Boundary terms in a cluster bound for the extended Hubbard model on a chain with four-rings and four sites per cell at n = 1

Spin-½ electrons move on an infinite one-dimensional lattice with sites A, B, C and D in each cell. Each cell's bonds, with the far end's cell offset in brackets, are of four types:
  α: A–D
  β: B–D, C–D
  γ: A–A(1)
  δ: D–D(1)
Coordination numbers are 3 for A, 1 for B and C, and 5 for D.

  H = Σ_bonds [−t T_ij + V q_i q_j] + Σ_sites (U/2) q_i²,

with T_ij = Σ_σ (c†_iσ c_jσ + h.c.) and q_i = n_i − 1. Here t = 1, V = 1 and U = 6. There is n = 1 electron per site, and e is the ground-state energy per site.

Take the cluster A0 B0 C0 D0 A1 D1, with sites numbered 1 to 6 in that order. Sites are named by position, so B1 is site B of cell 1. Which equalities between the means of equivalent operators raise its lower bound on e most, starting from equal weights?

Bounds are rounded outwards (lower ones down, upper ones up). Gaps and percentages come from the printed numbers.

Averaging a ground state over the lattice's symmetries keeps its energy and gives equivalent terms equal means. The equivalent sites are B ~ C. So if a cluster operator h has the same total coefficient, for each type of term, as one cell of H, then 4e = ⟨h⟩, which is at least the lowest level λ of h over all sectors of particle number and Sᶻ. Particle–hole symmetry makes a chemical potential unnecessary. A cluster's means refer to the lowest state of h, or to a mixture if there are several. The cluster has the bonds α 14 56, β 24 34, γ 15, δ 46. Equal weights give
  h = −0.5(T_14 + T_56) − (T_15 + T_24 + T_34 + T_46) + 1.5(q_1² + q_4² + q_5² + q_6²) + 3(q_2² + q_3²) + 0.5(q_1 q_4 + q_5 q_6) + (q_1 q_5 + q_2 q_4 + q_3 q_4 + q_4 q_6),
and e ≥ −0.8082. The largest sector has 400 states. Some of the means that should agree are (uncertified)
  q_4² 0.311, q_6² 0.187;
  T_14 0.125, T_56 0.207.

Upper bounds come from trial states. Uncorrelated sites, filled at random so as to minimize just the on-site terms, have energy 0. A Hartree–Fock state in a doubled cell (local spins up to 0.47, hardly any net spin) gives e ≤ −0.4379. Matrix-product states of bond dimension 16, 40 and 100 give e ≤ −0.4856, −0.4933 and −0.4957. A gap is the distance from a lower bound to −0.4957, relative to the energy 0.4957 gained over the uncorrelated sites.

If operators F and G are equivalent in the lattice, a multiple of F − G may be added to h, and the best one forces ⟨F⟩ = ⟨G⟩. Below, operators are averaged over the permutations generated by (2 3). We write S_i for the spin at i, Y_ij = Σ_σ (c†_iσ c_jσ + h.c.)(n_i,−σ − n_j,−σ)², S_ij = ½ c†_i σ c_j + h.c. (σ being the Pauli matrices) and R_kij = c†_k↑ c†_k↓ (c_i↓ c_j↑ + c_j↓ c_i↑) + h.c. For the five types of operator whose means disagree most, among simple ones on up to three orbitals, imposing just the most violated relation gives
  q_4² T_15 − q_6² T_15, with mean 0.225: e ≥ −0.7758;
  q_4² − q_6², with mean 0.124: e ≥ −0.7761;
  T_56 − T_14, with mean 0.082: e ≥ −0.8078;
  Y_56 − Y_14, with mean 0.071: e ≥ −0.8076;
  q_6² S_1·S_5 − q_4² S_1·S_5, with mean 0.068: e ≥ −0.7759.
Each step below makes such trials and keeps the best, reoptimizing all coefficients. An arrow is a translation, and ~ another symmetry.
step | F | G | their sites | ⟨F⟩, ⟨G⟩ before | both after | lower bound | its rise as a share of the starting gap
1 | q_4² T_15 | q_6² T_15 | D0 A0 A1 ~ D1 A0 A1 | 0.538, 0.313 | 0.476 | −0.7758 | 10%
2 | q_4² T_56 | q_6² T_14 | D0 A1 D1 ~ D1 A0 D0 | 0.038, −0.037 | 0.002 | −0.7740 | 0.6%
3 | q_6² S_1·S_5 | q_4² S_1·S_5 | D1 A0 A1 ~ D0 A0 A1 | −0.140, −0.159 | −0.151 | −0.7703 | 1.2%
4 | S_6·S_45 | S_4·S_16 | D1 D0 A1 ~ D0 A0 D1 | 0.010, −0.009 | −0.0002 | −0.7699 | 0.1%
5 | S_1·S_4 | S_5·S_6 | A0 D0 → A1 D1 | −0.022, −0.035 | −0.023 | −0.7696 | 0.1%
6 | R_645 | R_416 | D1 D0 A1 ~ D0 A0 D1 | 0.046, 0.041 | 0.043 | −0.7695 | 0.03%
7 | Y_14 | Y_56 | A0 D0 → A1 D1 | 0.089, 0.081 | 0.085 | −0.7695 | 0%

At step 3 the largest mismatch, 0.023 between S_6·S_45 and S_4·S_16, would have gained 0.0007, against 0.0037 for the one kept. Steps 1, 2, 3, 4, 5, 6 and 7 bring in operators that h did not contain. Rounded to three decimals, the final certificate adds to h
  0.541(q_4² T_15 − q_6² T_15) + 0.245(q_4² T_56 − q_6² T_14) + 1.515(q_6² S_1·S_5 − q_4² S_1·S_5) + 0.238(S_6·S_45 − S_4·S_16) + 0.185(S_1·S_4 − S_5·S_6) + 0.171(R_645 − R_416) + 0.029(Y_14 − Y_56).
With 0, 1, 2, … electrons the lowest levels are about 17.00, 10.65, 5.70, 2.01, −0.80, −3.078, −3.078, −3.078, −0.80, 2.01, 5.70, 10.65, 17.00. The proved minimum gives e ≥ −3.0781/4 ≥ −0.7696. A separate certificate, not shown, has less rounded coefficients, and its own minimum over all particle numbers gives −0.7695.

Optimizing the weights of H's terms imposes 4 relations and gives −0.7710. Whole families, with P_ij = c†_i↑ c†_i↓ c_j↓ c_j↑ + h.c. and X_ij = Σ_σ (c†_iσ c_jσ + h.c.)(n_i,−σ − ½), add to that:
family | more relations | lower bound | share of that gap closed
+ S_k·S_ij | 2 | −0.7697 | 0.5%
+ P_ij | 2 | −0.7701 | 0.3%
+ X_ij | 2 | −0.7702 | 0.3%
+ q_i q_j | 1 | −0.7704 | 0.2%
+ q_k² S_i·S_j | 6 | −0.7704 | 0.2%
+ q_k² T_ij | 4 | −0.7706 | 0.1%
+ S_i·S_j | 2 | −0.7708 | 0.1%
+ Y_ij | 1 | −0.7708 | 0.1%
+ the families on up to two orbitals together | 10 | −0.7696 | 0.5%
+ the families on up to three orbitals together | 26 | −0.7691 | 0.7%
The single families' largest mismatches at the optimized weights are S_6·S_45 0.013 against S_4·S_16 −0.019; P_45 −0.003 against P_16 −0.006; X_61 0.061 against X_45 0.046; q_4 q_5 0.016 against q_1 q_6 0.009; q_6² S_1·S_4 0.001 against q_4² S_5·S_6 −0.005; q_4² T_15 0.502 against q_6² T_15 0.497; S_1·S_4 −0.022 against S_5·S_6 −0.032; Y_56 0.105 against Y_14 0.087.
The families R_kij, q_k T_ij and q_i² q_j², with six relations in all, gain next to nothing alone and have no row. The last row took 0.7 s from a warm start, and the seven chosen relations reach 99% of its gain over their starting point.

The gap 0.2734 of the best bound splits among the terms of H by the difference of their uncertified means:
term | coefficient per site | mean in the bound | in the best trial state | part of the gap
q_i² on A | 0.75 | 0.27697 | 0.16952 | −0.0806
q_i² on B and C | 1.5 | 0.06710 | 0.07780 | 0.0161
q_i² on D | 0.75 | 0.29073 | 0.22612 | −0.0485
T_ij on α bonds | −0.25 | 0.11628 | 0.50621 | −0.0975
q_i q_j on α bonds | 0.25 | −0.02145 | −0.03454 | −0.0033
T_ij on β bonds | −0.5 | 0.66119 | 0.82198 | −0.0804
q_i q_j on β bonds | 0.5 | −0.04210 | −0.06355 | −0.0107
T_ij on γ bonds | −0.25 | 1.75693 | 0.76811 | 0.2472
q_i q_j on γ bonds | 0.25 | −0.26822 | −0.05889 | 0.0523
T_ij on δ bonds | −0.25 | 1.41118 | 0.46658 | 0.2362
q_i q_j on δ bonds | 0.25 | −0.20144 | −0.03134 | 0.0425
These approximate parts add up to 0.2733.

Result: −0.7691 ≤ e ≤ −0.4957, a gap of 55%. The lower bound comes from adding the families on up to three orbitals together, by a separate certificate that is not shown. The best mean-field energy found, −0.4379, is too high by 0.0578 to 0.3312.